A particle in a nonomino

· · · A ·
· B C D E
F G H I ·

A to I are unit squares. Bound the lowest eigenvalue λ of the continuum −∇² in the lettered region, with ψ = 0 on its walls. Where is the coarse lower bound's slack?

Bounds are rounded outwards (lower ones down, upper ones up). Gaps come from the printed bounds.

Enlarging the region lowers λ, so the enclosing 5×3 box gives λ ≥ π²(1/25 + 1/9) ≥ 1.491. Rounding it into a disc of the same area 9 also lowers it (Faber–Krahn), so λ ≥ 2.4048²π/9 ≥ 2.018. Along a wall-to-wall chord of length ℓ, the kinetic energy is at least π²/ℓ² per unit probability. Summed over the axis-parallel chords through a point, 1/ℓ² is 1/16 + 1/9 = 25/144 in D and I; 1/16 + 1/4 = 5/16 in B, C, G and H; 1/16 + 1 = 17/16 in E and F; 1/9 + 1 = 10/9 in A. So λ ≥ 25π²/144 ≥ 1.713.

The inscribed 3×2 rectangle BCDGHI gives λ ≤ 13π²/36 ≤ 3.565. A better trial state mixes the normalized ground states of four rectangles, each extended by zero: u₁ on BCDGHI (3×2, level 3.565), u₂ on BCDE (4×1, level 10.49), u₃ on FGHI (4×1, level 10.49) and u₄ on ADI (1×3, level 10.97). Where they overlap, (∫uᵢuⱼ, ∫∇uᵢ·∇uⱼ) is (0.534, 1.65) for u₁u₂ and u₁u₃; (0.290, 0.637) for u₁u₄; (0.415, 0.712) for u₂u₄; (0.0859, 0.148) for u₃u₄. These are rounded to the safe side, and ψ = 50u₁ + 2u₂ + 2u₃ + 3u₄ has ∫ψ² ≥ 2823.6108 and ∫|∇ψ|² ≤ 9956.57, so λ ≤ 3.527.

Hersch's method gives each shared edge its own number p, and adds p∫ψ² over that edge to the energy on one side and −p∫ψ² on the other, which changes nothing in total. Each square then separates into intervals with these Robin coefficients at their ends (∞ at walls), and λ is at least the lowest square's level. The table gives each interval's two coefficients and its ground state, with rounded constants and coordinates measured within the square, and adds up the exact levels, each rounded down.

square | x ends: ground state | y ends: ground state | level ≥
A | (∞, ∞): sin(πx) | (−2.61, ∞): sinh(2.58(1−y)) | 9.86 − 6.66 = 3.20
B | (∞, −0.56): sin(1.10x) | (−0.24, ∞): sin(1.40(1−y)) | 1.20 + 1.96 = 3.16
C | (0.56, 0.05): cos(0.726x − 0.66) | (0.09, ∞): sin(1.63(1−y)) | 0.52 + 2.64 = 3.16
D | (−0.05, 2.61): sin(1.12(1−x) + 0.41) | (0.43, 2.61): sin(1.38(1−y) + 0.49) | 1.25 + 1.91 = 3.16
E | (−2.61, ∞): sinh(2.58(1−x)) | (∞, ∞): sin(πy) | −6.66 + 9.86 = 3.20
F | (∞, −2.61): sinh(2.58x) | (∞, ∞): sin(πy) | −6.66 + 9.86 = 3.20
G | (2.61, −0.6): sin(0.514x + 0.19) | (∞, 0.24): sin(1.71y) | 0.26 + 2.92 = 3.18
H | (0.6, 0.38): cos(0.947x − 0.56) | (∞, −0.09): sin(1.51y) | 0.89 + 2.28 = 3.17
I | (−0.38, ∞): sin(1.28(1−x)) | (∞, −0.43): sin(1.24y) | 1.64 + 1.52 = 3.16

Hence λ ≥ 3.16, set by B, C, D and I. Subdividing tightens this. Each row below uses the optimal p on its grid for the lower bound, and Rayleigh–Ritz with piecewise biquadratic functions for the upper one. Graded parts grow as 1:3:5:… from both ends.

parts per side | numbers p | functions | lower | upper | gap/upper | time
1 | 10 | 21 | 3.17 | 3.37 | 5.9% | 7 ms
2 equal | 56 | 113 | 3.22 | 3.34 | 3.6% | 10 ms
4 equal | 256 | 513 | 3.272 | 3.325 | 1.6% | 30 ms
8 equal | 1088 | 2177 | 3.297 | 3.321 | 0.72% | 0.1 s
8 graded | 1088 | 2177 | 3.307 | 3.319 | 0.36% | 0.1 s
16 graded | 4480 | 8961 | 3.3149 | 3.3182 | 0.099% | 0.6 s

The certificate's 3.16 closes 88% of the gap between Faber–Krahn's 2.018 and the upper bound 3.3182.

With undivided squares, the best p makes all 9 levels equal, and their Lagrange multipliers act as probabilities. On the best trial state the 9 inequalities have a total slack of 3.3182 − 3.17 ≈ 0.15. The shares, uncertified, are:

square | multiplier | trial probability | slack
C | 26.8% | 28.1% | 6.9%
H | 24.8% | 26.6% | 0.7%
D | 19.5% | 16.0% | 63.9%
I | 9.9% | 10.3% | 4.2%
G | 9.2% | 9.5% | 13.7%
B | 7.6% | 8.4% | 2.1%
A | 1.0% | 0.5% | 3.8%
E | 0.9% | 0.4% | 2.8%
F | 0.3% | 0.2% | 1.9%